An electron in a nanocrystal of tetrahedral symmetry with 20 facets

In nm, the crystal is cut out by x + y − z ≤ 5, x + y + z ≤ 5 and 2x + y + z ≤ 7, with their images under permutations of x, y and z and changes of two signs. Bound the lowest eigenvalue λ of the continuum −∇² with hard walls, and the confinement energy 38.1λ/m meV for an effective mass of m = 0.067 electron masses.

Bounds are rounded outwards (lower ones down, upper ones up). Gaps, percentages and energies in meV come from the printed bounds.

facet | copies | corners | area | distance from (0, 0, 0) | copies×area/distance
x + y − z = 5 | 4 | (12/5, 1/5, −12/5), (3/4, 3/4, −7/2), (1/5, 12/5, −12/5), (3/4, 7/2, −3/4), (12/5, 12/5, −1/5), (7/2, 3/4, −3/4) | 121√3/20 | 5√3/3 | 363/25
x + y + z = 5 | 4 | (2, 2, 1), (1, 2, 2), (2, 1, 2) | √3/2 | 5√3/3 | 6/5
2x + y + z = 7 | 12 | (7/2, −3/4, 3/4), (7/2, 3/4, −3/4), (12/5, 12/5, −1/5), (2, 2, 1), (2, 1, 2), (12/5, −1/5, 12/5) | 119√6/40 | 7√6/6 | 153/5

The volume is 121/3 + 10/3 + 833/10 = 3809/30, and a ball of that volume has a lower level (Faber–Krahn), so λ ≥ 1.015. A trial state that is constant on scaled copies of the surface gives λ ≤ π²Σ(area/distance)/(3×volume) ≈ π²×46.320/(3×126.97), at most 1.201.

The section at height z or −z has the area S = 98/3 − 4z²/3 for 0 ≤ z ≤ 1/5, 97/3 + 10z/3 − 29z²/3 for 1/5 ≤ z ≤ 3/4, 115/3 − 38z/3 + z² for 3/4 ≤ z ≤ 1, 38 − 12z + 2z²/3 for 1 ≤ z ≤ 2, 22 + 6z − 13z²/3 for 2 ≤ z ≤ 12/5 and 70 − 34z + 4z² for 12/5 ≤ z ≤ 7/2. By Faber–Krahn in the plane it costs at least V = (2.4048255…)²π/S, so the lowest level of −f″ + Vf is a lower bound. With each slab's least V, integrate −f″ + Vf = 0.923f downwards from f(7/2) = 0:

down to z | largest S | V ≥ | −f′/f
3.4 | 0.6400 | 28.3 | 10.9
3.2 | 2.160 | 8.41 | 4.11
3 | 4.000 | 4.54 | 2.69
2.8 | 6.160 | 2.94 | 2.02
2.6 | 8.640 | 2.10 | 1.61
2.4 | 11.44 | 1.58 | 1.32
2.2 | 14.23 | 1.27 | 1.10
2 | 16.667 | 1.09 | 0.930
1.8 | 18.56 | 0.978 | 0.793
1.6 | 20.51 | 0.885 | 0.678
1.4 | 22.51 | 0.807 | 0.576
1.2 | 24.56 | 0.739 | 0.484
1 | 26.67 | 0.681 | 0.397
0.8 | 28.84 | 0.629 | 0.313
0.6 | 30.85 | 0.588 | 0.231
0.4 | 32.12 | 0.565 | 0.152
0.2 | 32.61 | 0.557 | 0.076
0 | 32.67 | 0.556 | 0.0022

With no node and f still growing at the middle, λ ≥ 0.923. Among states even under x ↔ y and x ↔ −y, Liu's Crouzeix–Raviart bound (11632 faces) puts the first two levels above 0.981 and 1.85. Given the second, Lehmann–Goerisch turns each Ritz upper bound into a lower one, here with polynomials on 78 tetrahedra:

degree | functions | lower | upper | gap/upper | time
2 | 95 | 1.031 | 1.076 | 4.2% | 20 ms
3 | 330 | 1.0554 | 1.0574 | 0.19% | 50 ms
4 | 794 | 1.05632 | 1.05677 | 0.043% | 0.1 s
6 | 2721 | 1.056558 | 1.056630 | 0.0068% | 0.7 s

With 1.056558 ≤ λ ≤ 1.056630, the energy is 600.818 to 600.860 meV, of which Faber–Krahn proves 96% and the slices 87%. The lowest level that is odd under x ↔ y lies in [2.1499, 2.1517], by the same method, so it is 621.6 to 622.8 meV higher.